The second electron miniband of an InAs/InP superlattice with ten layers in 39 nm

At zero in-plane momentum, an electron's envelope u(z) has H = −(d/dz) p (d/dz) + V, with p = (38.1/m) meV nm² for a relative mass m. These model layers repeat without end:

layer | material | d (nm) | V (meV) | m
1 | InP | 2.5 | 600 | 0.08
2 | InAs | 7 | 0 | 0.023
3 | InP | 2.5 | 600 | 0.08
4 | InAs | 5 | 0 | 0.023
5 | InP | 3 | 600 | 0.08
6 | InAs | 5 | 0 | 0.023
7 | InP | 2.5 | 600 | 0.08
8 | InAs | 4 | 0 | 0.023
9 | InP | 1.5 | 600 | 0.08
10 | InAs | 6 | 0 | 0.023

Enclose miniband 2 for all Bloch vectors, in meV.

All bounds are rounded outwards (lower ones down, upper ones up). Widths, gaps and percentages come from the printed bounds.

A free (Neumann) cut lets u jump, so it can only lower the levels. A hard (Dirichlet) one forces u = 0, and can only raise them. Neither leaves any dependence on the Bloch vector. Cutting all ten interfaces leaves boxes with levels V + p(jπ/d)², from j = 0 if free and j = 1 if hard. Here p ≈ 476.3, 1656.5, 476.3, 1656.5, 476.3, 1656.5, 476.3, 1656.5, 476.3, 1656.5 and pπ²/d² ≈ 752.1, 333.7, 752.1, 654.0, 522.3, 654.0, 752.1, 1022, 2089, 454.1. Rounded outwards, the free levels start 0, 0, 0 and the hard ones 334, 455, 654.

Cutting through the middles of layers 1, 3, 5, 7 and 9 leaves five wells.

between layers | lowest free levels ≥ | lowest hard levels ≤
1 and 3 | 92.03, 429.37 | 113.51, 531.28
3 and 5 | 135.25 | 165.37
5 and 7 | 135.25 | 165.37
7 and 9 | 147.92 | 243.64
9 and 1 | 98.81, 508.94 | 151.18, 715.98

Sorted, these put miniband 2 in [98.81, 151.18] and miniband 3 above 135.25, which doesn't separate them.

Each level is certified by a count. A layer's solution with end values u and w gives ⟨H − E⟩ = a(u² + w²) − 2buw, where q = √(|E − V|/p), a = pq cot qd and b = pq/sin qd (hyperbolic if E < V). Adding these forms gives an exact Schur complement, a cyclic matrix in which neighbouring interfaces couple by −b (the last by +b if u is antiperiodic). So the levels below E number Σ ⌊qd/π⌋, over layers with E > V, plus that matrix's negative pivots (Wittrick–Williams).

By Floquet theory the bottom of miniband 2 is the second antiperiodic level. At E = 117.58, with p and q unrounded in the later columns:

layer | E − V | q | qd | a | b
1 | −482.42 | 1.0065 | 2.516 | 485.620 | 77.939
2 | 117.58 | 0.2664 | 1.865 | −133.696 | 461.138
3 | −482.42 | 1.0065 | 2.516 | 485.620 | 77.939
4 | 117.58 | 0.2664 | 1.332 | 107.390 | 454.210
5 | −482.42 | 1.0065 | 3.019 | 481.616 | 46.925
6 | 117.58 | 0.2664 | 1.332 | 107.390 | 454.210
7 | −482.42 | 1.0065 | 2.516 | 485.620 | 77.939
8 | 117.58 | 0.2664 | 1.066 | 244.039 | 504.310
9 | −482.42 | 1.0065 | 1.510 | 528.541 | 222.718
10 | 117.58 | 0.2664 | 1.599 | −12.241 | 441.502

From the interface before layer 1, the diagonal is 473.379, 351.924, 351.924, 593.010, 589.006, 589.006, 593.010, 729.659, 772.580, 516.300 and the corner entry 441.502. These rounded entries have pivots 473, 339, −275, 615, 254, 580, 238, 704, 411, 0.085, of the same signs as the exact ones, so the count is 0 + 1 = 1 and the bottom is above 117.58.

The top of miniband 2 is the second periodic level. At E = 117.71:

layer | E − V | q | qd | a | b
1 | −482.29 | 1.0063 | 2.516 | 485.5591 | 77.9555
2 | 117.71 | 0.2666 | 1.866 | −134.2668 | 461.5374
3 | −482.29 | 1.0063 | 2.516 | 485.5591 | 77.9555
4 | 117.71 | 0.2666 | 1.333 | 107.1048 | 454.3794
5 | −482.29 | 1.0063 | 3.019 | 481.5535 | 46.9375
6 | 117.71 | 0.2666 | 1.333 | 107.1048 | 454.3794
7 | −482.29 | 1.0063 | 2.516 | 485.5591 | 77.9555
8 | 117.71 | 0.2666 | 1.066 | 243.8343 | 504.4248
9 | −482.29 | 1.0063 | 1.509 | 528.4910 | 222.7377
10 | 117.71 | 0.2666 | 1.599 | −12.6378 | 441.7566

From the interface before layer 1, the diagonal is 472.9213, 351.2923, 351.2923, 592.6639, 588.6583, 588.6583, 592.6639, 729.3934, 772.3253, 515.8532 and the corner entry −441.7566. These rounded entries have pivots 473, 338, −278, 615, 253, 580, 237, 704, 411, −0.022, of the same signs as the exact ones, so the count is 0 + 2 = 2 and the top is below 117.71.

Bisecting on the same count gives the levels for each choice of cut:

cut at | bottom ≥ | top ≤ | excess over the last row's width | time
every interface | 0 | 455 | 3.7×10⁵% | –
every barrier | 98.81 | 151.18 | 4.2×10⁴% | 0.4 s
middle of layer 1 only | 110.0 | 121.6 | 9331% | 0.2 s on average
middle of layer 2 only | 100.5 | 143.1 | 3.5×10⁴% | –
middle of layer 3 only | 117.25 | 118.84 | 1193% | –
middle of layer 4 only | 117.493 | 117.833 | 176% | –
middle of layer 5 only | 117.585 | 117.710 | 1.6% | –
middle of layer 6 only | 117.417 | 117.881 | 277% | –
middle of layer 7 only | 116.92 | 118.66 | 1315% | –
middle of layer 8 only | 112.7 | 124.8 | 9737% | –
middle of layer 9 only | 108.7 | 142.7 | 2.8×10⁴% | –
middle of layer 10 only | 110.7 | 143.1 | 2.6×10⁴% | –
no cut | 117.586 | 117.709 | – | 0.2 s

The free cut in layer 9 loses about 8.9 at the bottom. Adding γu² just after it and subtracting γu² just before it changes nothing in the uncut crystal, but makes the bound 113.582 at γ = 110, 117.534 at γ = 220 and 99.870 at γ = 440 meV nm. These γ are chosen from the uncut crystal's edge state, as about half, once and twice its p(du/dz)/u ≈ 222 there.

With no cut, the bottom is also at most 117.587 and the top at least 117.708, so the width lies in [0.121, 0.123]. Miniband 1 ends in [99.616, 99.617], so the gap below lies in [17.969, 17.971]. Miniband 3 starts in [143.430, 143.431], so the gap above lies in [25.721, 25.723].